Building Bazley's bound for ¹Σ⁺, ³Σ⁺ and ³Π in BeLi⁵⁺ at R = 0.25 bohr

Two electrons move in the continuum around fixed nuclei: Be and Li are a distance R apart, where R = 0.25. In atomic units Ĥ = h₁ + h₂ + 1/r₁₂, with h = −∇²/2 − 4/r_Be − 3/r_Li. Energies omit the nuclear repulsion, 12/0.25 = 48. The point group is C∞v, of whose rotations about the z axis only multiples of 45° are used to sort the states. In each of the sectors ¹Σ⁺ (totally symmetric), ³Σ⁺ and ³Π (transforming like x), the levels are E₀ ≤ E₁ ≤ …, with each multiplet counted once. Which configurations carry the lower bound on E₀?

Bounds are rounded outwards (lower ones down, upper ones up). Gaps and percentages come from the printed numbers.

The states of h below −1.28 are counted by the eigenvalues above 1 of its Birman–Schwinger kernel. Expanding that in 1300 Sturmians, with a bound on the rest, shows that eigenvalue number 31 is at most 0.894, so there are only 30: 10×σ + 6×π + 3×δ + φ. Gaussian orbitals |i⟩ approximate those, and 5×σ + 3×π + δ more, marked °, allow for correlation. Bounds on their residuals prove h ≥ Σ eᵢ|i⟩⟨i| − 1.28(1 − P), where P projects on all 43. These are the main ones used below, with their radius about the centre of charge, their mean inverse distance from each kind of centre (which shows where they sit) and their e:

orbital | √⟨r²⟩ | ⟨1/r_Be⟩ | ⟨1/r_Li⟩ | e
1σ | 0.319 | 4.77 | 4.27 | −18.680
2σ | 0.709 | 2.05 | 2.12 | −6.729
1π | 0.819 | 1.63 | 1.61 | −5.877
3σ | 1.06 | 1.43 | 1.36 | −5.320
4σ | 1.8 | 0.86 | 0.87 | −2.887
2π | 1.6 | 0.78 | 0.79 | −2.735
3π | 2.0 | 0.74 | 0.74 | −2.649
6σ | 2.3 | 0.68 | 0.66 | −2.476
7σ | 3.4 | 0.47 | 0.48 | −1.599
6π | 3.6 | 0.42 | 0.42 | −1.501
10σ | 3.9 | 0.39 | 0.38 | −1.426
11σ° | 1.9 | 1.24 | 1.34 | −0.424
7π° | 2.1 | 1.05 | 1.03 | −0.396
12σ° | 2.1 | 1.18 | 1.11 | −0.200
9π° | 0.57 | 3.71 | 3.35 | 9.655
14σ° | 0.53 | 3.71 | 6.53 | 11.417
15σ° | 0.49 | 8.09 | 3.69 | 13.433

Without repulsion a configuration has its bare energy, the sum of its e. A state with an electron outside P is only known to lie above −18.680 − 1.28 = −19.960, a ceiling on every bound from these orbitals. Bazley's projection restores part of the repulsion: by Cauchy–Schwarz, 1/r₁₂ is at least the operator that is (Q r₁₂ Q)⁻¹ on a set Q of configurations and 0 elsewhere, so that replacement lowers every level. A bound is set either by an eigenvalue of the matrix inside Q or by something left outside. Q starts from the lowest configuration. Each later step adds the lowest one outside if that holds the bound down, and otherwise the one that gains most at that step. The first few give a certificate: with their bare energies D on a diagonal and a rounded matrix M ≥ Q r₁₂ Q, completing squares in D + M⁻¹ − x leaves as many negative ones as there are eigenvalues below x. That is done with the exact M⁻¹ and shown rounded, without terms under 0.0005, and rounding M and x can leave it a little below the table's row for the same configurations. The conclusions use each table's last row, and not these short certificates.

¹Σ⁺ has 15·16/2 (σ⊗σ) + 9·10/2 (π⊗π) + 4·5/2 (δ⊗δ) + 1·2/2 (φ⊗φ) = 176 configurations. From above, 256 correlated Gaussians give −34.1858, which leaves 3.1742 to recover from bare (1σ)².

added to Q | its bare energy | bound set by | E₀ ≥ | recovered
(1σ)² | −18.680 − 18.680 = −37.360 | Q's matrix | −34.897 | 77.6%
1σ 3σ | −18.680 − 5.320 = −24.000 | Q's matrix | −34.825 | 79.9%
1σ 15σ° | −18.680 + 13.433 = −5.247 | Q's matrix | −34.782 | 81.2%
1σ 12σ° | −18.680 − 0.200 = −18.880 | Q's matrix | −34.752 | 82.2%
1σ 6σ | −18.680 − 2.476 = −21.156 | Q's matrix | −34.714 | 83.4%
1σ 14σ° | −18.680 + 11.417 = −7.263 | Q's matrix | −34.673 | 84.7%
1σ 10σ | −18.680 − 1.426 = −20.106 | Q's matrix | −34.625 | 86.2%
all 176 |  | Q's matrix | −34.370 | 94.2%

For the first three, with x = −34.791:

rows of M | rows of M⁻¹, to four decimals | diagonal of D + M⁻¹ − x
0.407  −0.113  −0.050 | 2.5814  0.3039  0.3260 | 0.0124
−0.113  1.022  −0.058 | 0.3039  1.0215  0.1654 | 11.8125
−0.050  −0.058  0.450 | 0.3260  0.1654  2.2798 | 31.8238

The quadratic form is about 31.824(v₃ + 0.010v₁ + 0.005v₂)² + 11.812(v₂ + 0.026v₁)² + 0.0014v₁². Outside Q nothing is below 1σ 2σ at −25.409, so E₀ ≥ −34.791, against the table's −34.782.

³Σ⁺ has 15·14/2 (σ⊗σ) + 9·8/2 (π⊗π) + 4·3/2 (δ⊗δ) = 147 configurations. From above, 256 correlated Gaussians give −23.8750, which leaves 1.5340 to recover from bare 1σ 2σ.

added to Q | its bare energy | bound set by | E₀ ≥ | recovered
1σ 2σ | −18.680 − 6.729 = −25.409 | Q's matrix | −24.087 | 86.2%
1σ 4σ | −18.680 − 2.887 = −21.567 | Q's matrix | −24.053 | 88.4%
1σ 11σ° | −18.680 − 0.424 = −19.104 | Q's matrix | −24.035 | 89.6%
1σ 7σ | −18.680 − 1.599 = −20.279 | Q's matrix | −24.012 | 91.1%
2σ 3σ | −6.729 − 5.320 = −12.049 | 1σ 3σ | −24.000 | 91.9%
1σ 3σ | −18.680 − 5.320 = −24.000 | Q's matrix | −23.995 | 92.2%
1σ 14σ° | −18.680 + 11.417 = −7.263 | Q's matrix | −23.988 | 92.6%
all 147 |  | Q's matrix | −23.897 | 98.6%

For the first three, with x = −24.039:

rows of M | rows of M⁻¹, to four decimals | diagonal of D + M⁻¹ − x
0.758  −0.201  −0.101 | 1.3847  0.1837  0.1258 | 0.0147
−0.201  1.716  −0.293 | 0.1837  0.6267  0.1313 | 3.0987
−0.101  −0.293  1.540 | 0.1258  0.1313  0.6826 | 5.6176

The quadratic form is about 5.618(v₃ + 0.022v₁ + 0.023v₂)² + 3.096(v₂ + 0.058v₁)² + 0.0014v₁². Outside Q nothing is below 1σ 3σ at −24.000, so E₀ ≥ −24.039, against the table's −24.035.

³Π has 15·9 (σ⊗π) + 9·4 (π⊗δ) + 4·1 (δ⊗φ) = 175 configurations. From above, 256 correlated Gaussians give −23.1796, which leaves 1.3774 to recover from bare 1σ 1π.

added to Q | its bare energy | bound set by | E₀ ≥ | recovered
1σ 1π | −18.680 − 5.877 = −24.557 | Q's matrix | −23.363 | 86.7%
1σ 3π | −18.680 − 2.649 = −21.329 | Q's matrix | −23.329 | 89.2%
1σ 7π° | −18.680 − 0.396 = −19.076 | Q's matrix | −23.311 | 90.5%
1σ 6π | −18.680 − 1.501 = −20.181 | Q's matrix | −23.287 | 92.2%
1σ 9π° | −18.680 + 9.655 = −9.025 | Q's matrix | −23.274 | 93.1%
1π 3σ | −5.877 − 5.320 = −11.197 | Q's matrix | −23.262 | 94.0%
3σ 9π° | −5.320 + 9.655 = 4.335 | Q's matrix | −23.259 | 94.2%
all 175 |  | Q's matrix | −23.197 | 98.7%

For the first three, with x = −23.312:

rows of M | rows of M⁻¹, to four decimals | diagonal of D + M⁻¹ − x
0.838  −0.235  −0.118 | 1.2607  0.1793  0.1216 | 0.0157
−0.235  1.870  −0.321 | 0.1793  0.5782  0.1218 | 2.5612
−0.118  −0.321  1.697 | 0.1216  0.1218  0.6208 | 4.8568

The quadratic form is about 4.857(v₃ + 0.025v₁ + 0.025v₂)² + 2.558(v₂ + 0.069v₁)² + 0.0005v₁². Outside Q nothing is below 1σ 2π at −21.415, so E₀ ≥ −23.312, against the table's −23.311.

Taking out of the full Q every configuration with an orbital of one symmetry lowers the bounds by:

orbitals | ¹Σ⁺ | ³Σ⁺ | ³Π
σ | 2.990 (to bare (1σ)²) | 1.512 (to bare 1σ 2σ) | 1.360 (to bare 1σ 1π)
π | 0.109 | 0.019 | 1.360 (to bare 1σ 1π)
δ | 0.002 | under 0.001 | 0.017
φ | under 0.001 | unused | under 0.001

The full bounds took 120 s. In the vector that attains each (uncertified), the slack comes from the projected repulsion and from replacing h by e. Those two parts reach from the unrounded bound up to that vector's own true energy, and so need not add up to the gap to the Gaussians' upper bound. That gap is also given relative to the ionization energy (the ion's ground energy, from a separate trial function, less this level's upper bound: −18.676 + 34.185 = 15.509 for ¹Σ⁺, −18.676 + 23.875 = 5.199 for ³Σ⁺, −18.676 + 23.179 = 4.503 for ³Π).

sector | leading weights | true − projected repulsion | ⟨h₁ + h₂⟩ − bare | gap
¹Σ⁺ | (1σ)² 0.996, 1σ 3σ 0.0021, 1σ 12σ° 0.00041 | 3.0972 − 2.9136 = 0.1836 | 0.0121 | 0.1842 (1.2%)
³Σ⁺ | 1σ 2σ 0.989, 1σ 4σ 0.0075, 1σ 11σ° 0.0014 | 1.4741 − 1.4586 = 0.0155 | 0.0098 | 0.0220 (0.42%)
³Π | 1σ 1π 0.986, 1σ 3π 0.010, 1σ 7π° 0.0017 | 1.3157 − 1.3039 = 0.0118 | 0.0083 | 0.0174 (0.39%)